Making a bootstrap see the offset charge of a loop of three Josephson junctions

Superconducting islands 1 and 2 and the ground, 0, are joined by the junctions 1–0, 1–2 (two pairs at a time) and 2–0 (area 0.5). A junction of the default area, 1, has capacitance C and Josephson energy 1, in units of e²/2C. H = 4(n − g)ᵀc⁻¹(n − g) + V, where c is the capacitance matrix in units of C, nⱼ = −i ∂/∂φⱼ counts Cooper pairs, with no cut-off, the offset charges are g = (0.3, 0.75), and
  V = −cos φ₁ − 0.5 cos φ₂ − cos(2φ₁ − 2φ₂).
Bound the ground energy E₀.

Bounds, including those on the charging energy, ε and the shift, are rounded outwards (lower ones down, upper ones up). Gaps and percentages come from the printed numbers.

Here c = [2, −1; −1, 1.5], so the charging energy at g = 0 is 3n₁² + 4n₁n₂ + 4n₂². With the offsets it is 3n₁² + 4n₁n₂ + 4n₂² − 4.8n₁ − 7.2n₂ + 3.42. With uⱼ = exp(iφⱼ), n − g has the same commutators as n, so squares alone can't prove more than the ground energy at g = 0. But charges are integers, which makes each of these products P nonnegative:
  n₁(n₁ − 1), n₂(n₂ − 1), (n₁ + n₂ − 1)(n₁ + n₂ − 2), (n₁ − n₂)(n₁ − n₂ + 1)

Subtracting
  0.3n₁(n₁ − 1) + 0.7n₂(n₂ − 1)
leaves the charging energy 2.7n₁² + 4n₁n₂ + 3.3n₂² − 4.5n₁ − 6.5n₂ + 3.42, which is at least 0.1664 for all real n. Its offset can only raise the energy, so E₀ ≥ 0.1664 + min ε, where ε is the local energy of any exp F under 2.7n₁² + 4n₁n₂ + 3.3n₂² + V. Take
  F = 0.28 cos φ₁ + 0.13 cos φ₂ + 0.12 cos(2φ₁ − 2φ₂)
  ∂₁F = −0.28 sin φ₁ − 0.24 sin(2φ₁ − 2φ₂)
  ∂₂F = −0.13 sin φ₂ + 0.24 sin(2φ₁ − 2φ₂)
  ε = −0.191325 − 0.244 cos φ₁ − 0.071 cos φ₂ + 0.10584 cos 2φ₁ + 0.0728 cos(φ₁ + φ₂) − 0.0728 cos(φ₁ − φ₂) + 0.027885 cos 2φ₂ − 0.04056 cos(2φ₁ − φ₂) − 0.04704 cos(φ₁ − 2φ₂) − 0.04 cos(2φ₁ − 2φ₂) + 0.04704 cos(3φ₁ − 2φ₂) + 0.04056 cos(2φ₁ − 3φ₂) + 0.0576 cos(4φ₁ − 4φ₂)
A sum of squares proves ε ≥ −0.59, so E₀ ≥ −0.4236. On the charge states (−1, 1), (0, 0), (0, 1), (1, 0), (1, 1),
  H = [4.02, 0, −0.5, 0, 0; 0, 3.42, −0.25, −0.5, 0; −0.5, −0.25, 0.22, 0, −0.5; 0, −0.5, 0, 1.62, −0.25; 0, 0, −0.5, −0.25, 2.42],
and the vector (0.13, 0.08, 1, 0.06, 0.22) gives E₀ ≤ 0.030.

Level L imposes ⟨O†O⟩ ≥ 0 on products of up to L of V's exponentials, or up to L − 1 and one charge, and ⟨O†PO⟩ ≥ 0 on products of up to L − 1. The duals are checked exactly. The gap is the distance to the best upper bound, relative to the shift E₀(g) − E₀(0) ≈ 0.202.

L | free moments | lower bound without P | with P | gap | seconds
1 | 23 | −0.52 | −0.44 | 2.0 | 0.03
2 | 138 | −0.2383 | −0.0415 | 0.045 | 0.6

A trial state with all |nⱼ| ≤ 15 gives E₀ ≤ −0.0324. At g = 0, the last bound without P and a similar trial state put E₀(0) in [−0.2383, −0.2345], so the shift lies in [0.1930, 0.2059]. At level 2 the heaviest term with P is about 0.85 O†PO, with P = n₂(n₂ − 1) and O ≈ 1 + 0.1u₁ − 0.1u₂ − 0.1u₁²u₂⁻², rounded to tenths and without any smaller terms.

kept at level 2 (selected cases) | lower bound | part of the full gain
no P | −0.2383 | 0%
only ⟨P⟩ ≥ 0 | −0.1135 | 63.4%
only single islands' P | −0.0415 | 100%
only P = n₁(n₁ − 1) | −0.0959 | 72.4%
only P = n₂(n₂ − 1) | −0.0819 | 79.5%
only P = (n₁ + n₂ − 1)(n₁ + n₂ − 2) | −0.2338 | 2.3%
everything | −0.0415 | 100%

The last optimum without P has ⟨n⟩ = g, and its least ⟨P⟩ is ⟨n₂(n₂ − 1)⟩ = −0.16, which no integer charge allows.

As the first offset varies, with the products P shifted to follow it:

g₁ | E₀, from level 2 and a trial state
0 | [−0.0222, −0.0139]
0.2 | [−0.0794, −0.0725]
0.4 | [0.037, 0.050]
0.6 | [0.238, 0.254]
0.8 | [0.174, 0.187]